The H–O midpoint density in HOSi⁺ from density matrices under an energy cap

HOSi⁺ is linear, in the order H–O–Si along z. It has O–H = 0.97 Å and O–Si = 1.56 Å. Ĥ is the Coulomb Hamiltonian of 10 electrons (12 more are frozen) in 9 orbitals: 5σ² 6σ² 2π⁴ 7σ² of Hartree–Fock (RHF) in cc-pVDZ, and the 4 virtual combinations closest to the STO-3G space. Its rounded integrals define a finite-basis problem, not the continuum one. Energies are in mEh, with totals counted from E(RHF) = −364.124 Eh. The Fock levels are 5σ −1630 (77% on O), 6σ −1075 (62% on O), 2π −812 (90% on O), 7σ −716 (91% on Si), 3π −110 (90% on Si), 8σ 116 (53% on Si) and 9σ 407 (42% on H). Percentages are uncertified weights of orbitals on atoms and, below, of vectors in excitations i → a of the RHF determinant (only the largest are listed).

ψ is the lowest of 1436 ¹A₁ states (in C₂v), and A is the H–O midpoint density, the density of all electrons halfway between those nuclei (in a₀⁻³). Operators are projected on these states. Enclose ⟨A⟩ in ψ by semidefinite programs over the 570 elements of the one- and two-electron density matrices, given the electron number N, the spin S and an upper bound U on the energy. Bounds are rounded outwards. Widths are taken from the printed bounds; other table entries, intermediate steps and diagnostics use unrounded values.

The one-electron matrix of A has the rounded eigenvalues 0 (×8), 0.3485, and the frozen electrons add 0.0004. Filling the unrounded ones from either end with 5 pairs gives A₋ = 0 ≤ A ≤ A₊ = 0.698. Shell by shell, RHF gives 0.0004 (frozen electrons) + 2×0.0952 (5σ) + 2×0.1717 (6σ) + 2×0.0084 (7σ) ≈ 0.551. Every state has ⟨O†O⟩ ≥ 0 for O ~ aa (D), a†a† (Q) and a†a (G), and ⟨O†O + OO†⟩ ≥ 0 for aaa (T1) and a†aa (T2). For O ~ a†a that keep its spin and spatial symmetry, the eigenstate ψ also obeys 12 Brillouin equations ⟨[Ĥ, O]⟩ = 0 (B) and, being the lowest, stability, ⟨[O†, [Ĥ, O]]⟩ ≥ 0 (St). So ⟨A⟩ lies between the extremes of A over all density matrices that pass these tests and have ⟨Ĥ⟩ ≤ U; no gap is needed. With U = −79.72, from full CI, verified dual solutions give these intervals, whose widths are in units of 0.00303, the distance from RHF's 0.55095 to the uncertified true 0.54792:
conditions | largest block | seconds | energy ≥ | ⟨A⟩ | width
D and occupations ≤ 2 | 21 | 0.41 | −4964 | [0.000, 0.698] | 230
DQ | 21 | 0.56 | −1066 | [0.178, 0.698] | 170
DQG | 33 | 1.5 | −96 | [0.501, 0.589] | 29
DQG + B | 33 | 1.4 | −96 | [0.532, 0.558] | 8.6
DQG + T1 + T2 | 245 | 75 | −80.19 | [0.540, 0.556] | 5.3
DQG + T1 + T2 + B | 245 | 66 | −80.19 | [0.5457, 0.5498] | 1.4

B removes 70% of the DQG width. It cannot raise the energy bound, since the relaxed set is closed under orbital rotations. T1 and T2 take the distance from that bound to U from 16.28 to 0.47, for which a square-root law predicts a width of 0.088×√(0.47/16.28) ≈ 0.015; it is 0.016. Keeping occupations between 0 and 2, DQG + B gives [0.529, 0.560] without D, [0.520, 0.564] without Q and [0.210, 0.684] without G.

On states of this N and S, with the squares O†O sorted by O's spin, the DQG certificates read, with rounded multipliers, A − 0.501 ⪰ 0.00153(U − Ĥ) + squares, whose mean in ψ includes 64% from singlet G, 18% from triplet G and 9.5% from singlet Q; and 0.589 − A ⪰ 0.00127(U − Ĥ) + squares, whose mean in ψ includes 65% from singlet G, 13% from triplet G and 7.0% from triplet Q. DQG's extreme one-electron density matrices (uncertified) differ most in:
element | of A | at the minimum | in ψ | at the maximum
6σ–9σ | 0.1102 | −0.121 | 0.001 | 0.125
5σ–9σ | 0.0821 | −0.073 | 0.0002 | 0.069
2π–3π | 0 | 0.035 | 0.062 | 0.102
7σ–9σ | 0.0243 | −0.021 | 0.013 | 0.043
The minimum has |⟨[Ĥ, O]⟩| = 300 for the rotation of 6σ into 9σ, and a violated doublet T2 condition, led by a†(7σ) a(7σ) a(3π). The maximum has |⟨[Ĥ, O]⟩| = 300 for the rotation of 6σ into 9σ, and a violated doublet T2 condition, led by a†(7σ) a(7σ) a(3π).

Looser caps give these intervals, beside the extremes over genuine states under the same cap:
cap U | all ¹A₁ states (uncertified) | DQG | DQG + B | DQG + B + St
none | – | [0.000, 0.698] | [0.000, 0.698] | [0.090, 0.698]
0 (RHF) | [0.440, 0.635] | [0.428, 0.641] | [0.497, 0.574] | [0.497, 0.574]
−73.8 (CISD) | [0.520, 0.574] | [0.493, 0.596] | [0.529, 0.560] | [0.529, 0.560]
−79.72 (full CI) | [0.5469, 0.5490] | [0.501, 0.589] | [0.532, 0.558] | [0.532, 0.558]

Under the RHF and CISD caps, DQG + B gives a narrower interval than perfect knowledge of which density matrices belong to states would. With no cap, B and St leave 87% of DQG's interval, and B alone 100%. The RHF value, 0.55095, is first excluded by DQG + T1 + T2 + B, and that proves that correlation in this space lowers ⟨A⟩ by 0.0011 to 0.0053 a₀⁻³.